Four estimates tested against bounds for atoms coupled to cavities on a graph of eight sites and 15 bonds

The bonds ⟨ij⟩ are 1–2, 1–3, 1–4, 2–5, 2–6, 2–7, 3–5, 3–6, 3–7, 4–5, 4–6, 4–7, 5–8, 6–8, 7–8. N bosonic excitations hop by −Σ t(bᵢ†bⱼ + bⱼ†bᵢ). On sites 1 and 8 a two-level atom holds at most one, at energy δ, and elsewhere a cavity holds any number, at energy 0. On which side of the lowest eigenvalue E₀ do the usual estimates from three moments of a state φ fall?
  (a) N = 2; t = 3; δ = −1; φ is built from a configuration of lowest energy
  (b) N = 2; t = 1; δ = −3; φ is built from a configuration of lowest energy

Bounds are rounded outwards (lower ones down, upper ones up), while estimates and Ritz values are rounded to the nearest. Percentages come from the rounded numbers as printed.

(a) Use the symmetric wavefunction ψ of the N positions, labelled by the sites' occupations. A hop from a site with n bosons then carries a factor n. No off-diagonal element is positive, so by Perron–Frobenius some ground state is nonnegative and has every symmetry. Up to the site permutations (1 8)(2 5 3 6 4 7) and (2 3), the amplitudes (with their weights) are ψ₁ on 11000000 (12), ψ₂ on 10001000 (12), ψ₃ on 10000001 (2), ψ₄ on 02000000 (6), ψ₅ on 01100000 (12), ψ₆ on 01001000 (18). The weight w counts the configurations that share an amplitude, times N!/Π nᵢ!. H is symmetric for the squared norm Σ wψ², and ⟨H⟩ = Σ wψ(Hψ)/Σ wψ². On the amplitudes, H acts as
  (Hψ)₁ = −ψ₁ − 9ψ₂ − 3ψ₄ − 6ψ₅
  (Hψ)₂ = −9ψ₁ − ψ₂ − 3ψ₃ − 9ψ₆
  (Hψ)₃ = −18ψ₂ − 2ψ₃
  (Hψ)₄ = −6ψ₁ − 18ψ₆
  (Hψ)₅ = −6ψ₁ − 18ψ₆
  (Hψ)₆ = −6ψ₂ − 6ψ₄ − 12ψ₅

φ = (0, 0, 1, 0, 0, 0) has Hφ = (0, −3, −2, 0, 0, 0) and H²φ = (27, 9, 58, 0, 0, 18). Its means of H, H² and H³ are −4/2, 116/2, −556/2, so its energy is η = −2, with variance σ² = 54 and third central moment κ = 54. In the span of φ and Hφ, the Ritz values are η + y ± √(y² + σ²) with y = κ/(2σ²), here −3/2 ± √(1/4 + 54) ≈ −8.865, 5.865, and φ's squared overlap with the lower state is p = [1 + y/√(y² + σ²)]/2 ≈ 0.534.

For any positive ψ, the lowest level is a weighted average of the entry-by-entry ratios Hψ/ψ, as the overlap of ψ with that nonnegative ground state shows. So the least ratio is a lower bound (Barta), while ⟨H⟩ is an upper bound. ψ = (40, 44, 38, 53, 53, 54) gives Hψ = (−913, −1004, −868, −1212, −1212, −1218), with ratios of about −22.825, −22.82, −22.84, −22.87, −22.87, −22.56. The least gives E₀ ≥ −1212/53 ≥ −22.8680, and ⟨H⟩ = (−438240 − 530112 − 65968 − 385416 − 770832 − 1183896)/(19200 + 23232 + 2888 + 16854 + 33708 + 52488) ≤ −22.7435.

Hence −22.8680 ≤ E₀ ≤ −22.7435, a gap of 0.60% of the trial energy's depth below the best unsymmetrized configuration (at −2). Numerically (uncertified) E₀ ≈ −22.7442, so the lower bound has over 99% of the slack.

Set against that enclosure, the estimates from φ (with the Ritz values and p unrounded) are
  Weinstein, η − σ: −9.348, above E₀
  Temple, η − σ²/(β − η) with the upper Ritz value for β: −8.865, above E₀
  Davidson, which multiplies the lower Ritz value's gain on η by 2 − p: −12.065, above E₀
  connected moments, η − σ⁴/κ: −56.000, below E₀
Temple's formula has returned the lower Ritz value, an upper bound: it needs a β that is at most the second level. Weinstein's interval η ± σ always holds some level, but here not the lowest.

(b) Now
  (Hψ)₁ = −3ψ₁ − 3ψ₂ − ψ₄ − 2ψ₅
  (Hψ)₂ = −3ψ₁ − 3ψ₂ − ψ₃ − 3ψ₆
  (Hψ)₃ = −6ψ₂ − 6ψ₃
  (Hψ)₄ = −2ψ₁ − 6ψ₆
  (Hψ)₅ = −2ψ₁ − 6ψ₆
  (Hψ)₆ = −2ψ₂ − 2ψ₄ − 4ψ₅

φ = (0, 0, 1, 0, 0, 0) has Hφ = (0, −1, −6, 0, 0, 0) and H²φ = (3, 9, 42, 0, 0, 2). Its means of H, H² and H³ are −12/2, 84/2, −612/2, so η = −6, with σ² = 6 and κ = 18. The Ritz values are −9/2 ± √(9/4 + 6) ≈ −7.372, −1.628, and p ≈ 0.761.

ψ = (22, 28, 54, 16, 16, 17) gives Hψ = (−198, −255, −492, −146, −146, −152), with ratios of about −9, −9.11, −9.11, −9.125, −9.125, −8.94. The least gives E₀ ≥ −73/8 = −9.125, and ⟨H⟩ = (−52272 − 85680 − 53136 − 14016 − 28032 − 46512)/(5808 + 9408 + 5832 + 1536 + 3072 + 5202) ≤ −9.0624.

Hence −9.125 ≤ E₀ ≤ −9.0624, a gap of 2.0% of the trial energy's depth below the best unsymmetrized configuration (at −6). Numerically E₀ ≈ −9.0631, so the lower bound has 99% of the slack.

Set against that enclosure, the estimates from φ (with the Ritz values and p unrounded) are
  Weinstein: −8.449, above E₀
  Temple: −7.372, above E₀
  Davidson: −7.700, above E₀
  connected moments: −8.000, above E₀